Closed-form bounds for a C₁₄H₁₄ hydrocarbon with one hexagon in the Hubbard model

The molecule is C₁₄H₁₄, with the SMILES C=CC(=C)C(C=C)=C1C=CC(=C)C=C1. Its 14 carbons, numbered in that order, have one π orbital each, and the 14 bonds are 1–2–3–4, 5–6–7, 8–9–10–11–12, 13–14, 3–5, 5–8, 8–14 and 11–13. The Hamiltonian is H = −t Σ hᵢⱼ + U Σ nᵢ↑nᵢ↓, where hᵢⱼ = Σσ (c†ᵢσ cⱼσ + h.c.) hops along a bond. Here t = 1 and U = 2.4, so energies are in units of t.

We bracket E₀, the lowest energy of this finite lattice model with 14 π electrons, from the bond graph and its spectrum. Working figures are rounded, while bounds come from interval arithmetic.

Bounds are rounded outwards (lower ones down, upper ones up), and working figures to the nearest. Gaps and percentages come from the printed bounds.

The graph is bipartite, with the seven atoms 1, 3, 6, 8, 10, 12 and 13 on one sublattice and seven on the other, so by Lieb's theorem the ground state has spin 0. Its adjacency matrix A has no zero eigenvalues, and the eigenvalues are ±x, where y = x² solves y⁷ − 14y⁶ + 73y⁵ − 180y⁴ + 222y³ − 131y² + 30y − 1 = 0. So x = 2.30699, 1.95005, 1.44173, 1.13831, 1, 0.67894 and 0.19949. Dropping the repulsion gives E₀ ≥ −2Σx ≥ −17.432.

At half filling the repulsion equals 1.2Σ(nᵢ − 1)². Give each atom all of its repulsion and half of each hop. Its d neighbours act as one orbital with hopping √d/2, so that star's lowest energy is 0.6 − √(0.36 + d). With four of degree 1, six of degree 2 and four of degree 3, E₀ ≥ −4×0.5662 − 6×0.9363 − 4×1.2331 = −12.8150.

Langer and Mattis's bound splits H − 8.4 by spin, into two copies of Tσ + 0.6Σsᵢ(nᵢσ − ½), where Tσ is one spin's hopping and sᵢ = 2nᵢ,−σ − 1 = ±1 is conserved. With s the diagonal matrix of those signs, each is at least −½tr√(A² + 0.36 − 0.6(As + sA)). Changing sign on one sublattice reverses only the last term, so by concavity it can be dropped:
E₀ ≥ 8.4 − tr√(A² + 0.36) ≈ 8.4 − 2(2.3837 + 2.0403 + 1.5616 + 1.2868 + 1.1662 + 0.9061 + 0.6323) = −11.5540, and the certified bound is E₀ ≥ −11.554.

For upper bounds, let the two spins fill the negative levels of −A with opposite staggered potentials ±Δ. At Δ = 0.6, with ω = √(x² + Δ²), each eigenvalue ±x contributes −x²/ω to the hopping energy and Δ/ω to the total staggered moment.

x | eigenvalues | ω | x²/ω | Δ/ω
2.30699 | 2 | 2.384 | 2.232 | 0.252
1.95005 | 2 | 2.040 | 1.864 | 0.294
1.44173 | 2 | 1.562 | 1.331 | 0.384
1.13831 | 2 | 1.287 | 1.007 | 0.466
1.00000 | 2 | 1.166 | 0.858 | 0.515
0.67894 | 2 | 0.906 | 0.509 | 0.662
0.19949 | 2 | 0.632 | 0.063 | 0.949

The hopping energy is −15.728, and the moment per atom is m = 0.5031. Each atom's double occupancy is (1 − mᵢ²)/4, and uneven moments only lower the total, so this spin-density wave's repulsion is at most 8.4(1 − m²) ≈ 6.274, and E₀ ≤ −9.453. A self-consistent unrestricted determinant reaches −9.570, with |n↑ − n↓| = 0.76 (12), 0.72 (4), 0.66 (7), 0.63 (1), 0.47 (2), 0.45 (6), 0.44 (5), 0.42 (10, 13), 0.39 (9, 14), 0.38 (3), 0.33 (8) and 0.32 (11) on the atoms in brackets.

The free determinant Φ can also be mixed with Σ(nᵢ↑ − ½)(nᵢ↓ − ½)Φ. Φ's bond orders pᵢⱼ = (sign A)ᵢⱼ are 0.911 (1–2), 0.406 (2–3), 0.790 (3–4), 0.431 (3–5), 0.479 (5–6), 0.582 (5–8), 0.860 (6–7), 0.505 (8–9), 0.788 (9–10), 0.471 (10–11) and 0.729 (11–12) up to symmetry. Before rounding, they have Σp⁴ = 3.2274 over all pairs and Σp³ = 4.1716 over bonds. By Wick's theorem the new state has norm² v = (14 + 2×3.2274)/16 = 1.2784, and lies (17.4310 + 2×4.1716)/(4v) = 5.0403 above Φ. This two-state mixture has about −9.0310 + 2.52015 − √(2.52015² + 5.76v), and gives E₀ ≤ −10.214.

With the two-state mixture, −11.554 ≤ E₀ ≤ −10.214, a gap of 13% of that state's binding energy from separate atoms. Redoing the closed-form constructions at other U, with Δ retuned (to 0, the free determinant, for U ≤ 1), gives:

U | E₀ ≥ | ≤ spin-density wave | ≤ two-state mixture | gap to the best of these
0.5 | −15.831 | −15.681 | −15.743 | 0.56%
1 | −14.479 | −13.931 | −14.173 | 2.2%
2 | −12.285 | −10.574 | −11.296 | 8.8%
4 | −9.237 | −6.410 | −6.088 | 44%
8 | −5.943 | −3.417 | 3.700 | 74%
16 | −3.328 | −1.739 | 22.824 | 91%